Consistent marginals for a spin-½ chain of period two with YXY, ZZ and ZX terms

Each cell n ∈ ℤ has two spins ½, with Pauli matrices (Xₙ, Yₙ, Zₙ) and (X′ₙ, Y′ₙ, Z′ₙ), and

H = Σₙ [Y′ₙXₙ₊₁Y′ₙ₊₁ − 1.5 Z′ₙZₙ₊₁ + 1.5 ZₙX′ₙ].

Bound the ground-state energy per cell, e, by requiring a cluster's density matrix to look translation invariant.

Gaps and percentages come from the printed, rounded numbers, unless stated otherwise.

On the consecutive sites 1′, 2, 2′, 3, 3′ (written 1′…3′), sharing each term equally among its copies gives

K = (1/2) (Y′₁X₂Y′₂ + Y′₂X₃Y′₃) − (3/4) (Z′₁Z₂ + Z′₂Z₃) + (3/4) (Z₂X′₂ + Z₃X′₃),

whose translates add up to H. The lowest of the 32 levels of K is −(8 + √22)/4 ≈ −3.1726. So e ≥ −3.173 (bounds are verified and rounded outwards). Averaged over translations, the true state has the same reduced density matrix (marginal) on sites 1′, 2, 2′ and on 2′, 3, 3′, and minimizing ⟨K⟩ under that condition raises the bound to −2.604. To see what matters, each row below requires one more operator to have the same mean on all its copies in the cluster. Each was picked for its gain and simplicity, from up to 13 tried at that step.

operator | copies' means in the previous optimal density matrix | e ≥ | part of the full gain so far | lost if only this row is dropped (from unrounded values)
Z′ₙZₙ₊₁ | 1.00, 0.64 | −3 | 30% | 57%
ZₙX′ₙ | −0.43, −1.00 | −2.680 | 87% | 57%
X′ₙYₙ₊₁Y′ₙ₊₁ | −0.42, −0.69 | −2.664 | 89% | 10%
Y′ₙYₙ₊₁Z′ₙ₊₁ | −0.83, −0.35 | −2.604 | 100% | 10%

The multipliers of these conditions add terms that cancel between translates. Rounded, they give the certificate

K′ = 0.5 Y′₁X₂Y′₂ + 0.5 Y′₂X₃Y′₃ + 0.1 Z′₁Z₂ − 1.6 Z′₂Z₃ + 1.6 Z₂X′₂ − 0.1 Z₃X′₃ + 0.2 X′₁Y₂Y′₂ − 0.2 X′₂Y₃Y′₃ − 0.2 Y′₁Y₂Z′₂ + 0.2 Y′₂Y₃Z′₃.

The lowest of the 32 levels of K′ is −2.6174. So e ≥ −2.618. The last row's −2.604 uses the multipliers before rounding, in a separate certificate.

Matrix-product states of bond dimension χ give e ≤ −2.554 (χ = 2), −2.565 (χ = 4) and −2.566 (χ = 8 to 32). The best product state found has −2.121, so the correlation energy is about 0.445. The table's three lower bounds impose no condition, equal means for the terms of H, and equal marginals. The gap from the third to −2.566 is given relative to the correlation energy.

best cluster tried of each length | states | no condition | terms of H | marginals | gap | time
1′, 2, 2′ | 8 | −4 | −4 | −4 | 322% | 0.4 s
1…2′ | 16 | −3.361 | −2.916 | −2.916 | 79% | 0.01 s
1′…3′ | 32 | −3.173 | −2.680 | −2.604 | 8.5% | 0.02 s
1…3′ | 64 | −2.904 | −2.627 | −2.603 | 8.3% | 0.06 s
1′…4′ | 128 | −3.019 | −2.627 | −2.599 | 7.4% | 0.4 s
1…4′ | 256 | −2.829 | −2.603 | −2.594 | 6.3% | 3 s

Hence −2.594 ≤ e ≤ −2.566. The lower bound comes from the marginals on sites 1…4′, by a separate certificate that is not printed. On sites 1…4′, operators outside H close 24% of the gap left at −2.603.

uncertified mean | optimum on 5 spins | on 8 | trial state
Y′ₙXₙ₊₁Y′ₙ₊₁ | −0.591 | −0.570 | −0.554
Z′ₙZₙ₊₁ | 0.671 | 0.675 | 0.671
ZₙX′ₙ | −0.671 | −0.675 | −0.671
X′ₙYₙ₊₁Y′ₙ₊₁ | −0.588 | −0.571 | −0.538
Y′ₙYₙ₊₁Z′ₙ₊₁ | −0.588 | −0.571 | −0.538

With coefficient g on O = ZₙX′ₙ, equal marginals within sites 1′…4′ and freshly optimized trial states with χ ≤ 16 give:

g | e ≥ | e ≤ | product state | gap | ⟨O⟩ at the optimum | in the trial state
0.375 | −1.952 | −1.937 | −1.546 | 3.8% | −0.452 | −0.420
0.75 | −2.140 | −2.115 | −1.677 | 5.7% | −0.547 | −0.522
1.5 | −2.599 | −2.566 | −2.121 | 7.4% | −0.671 | −0.671
2.25 | −3.139 | −3.108 | −2.704 | 7.7% | −0.763 | −0.768
3 | −3.737 | −3.710 | −3.354 | 7.6% | −0.827 | −0.832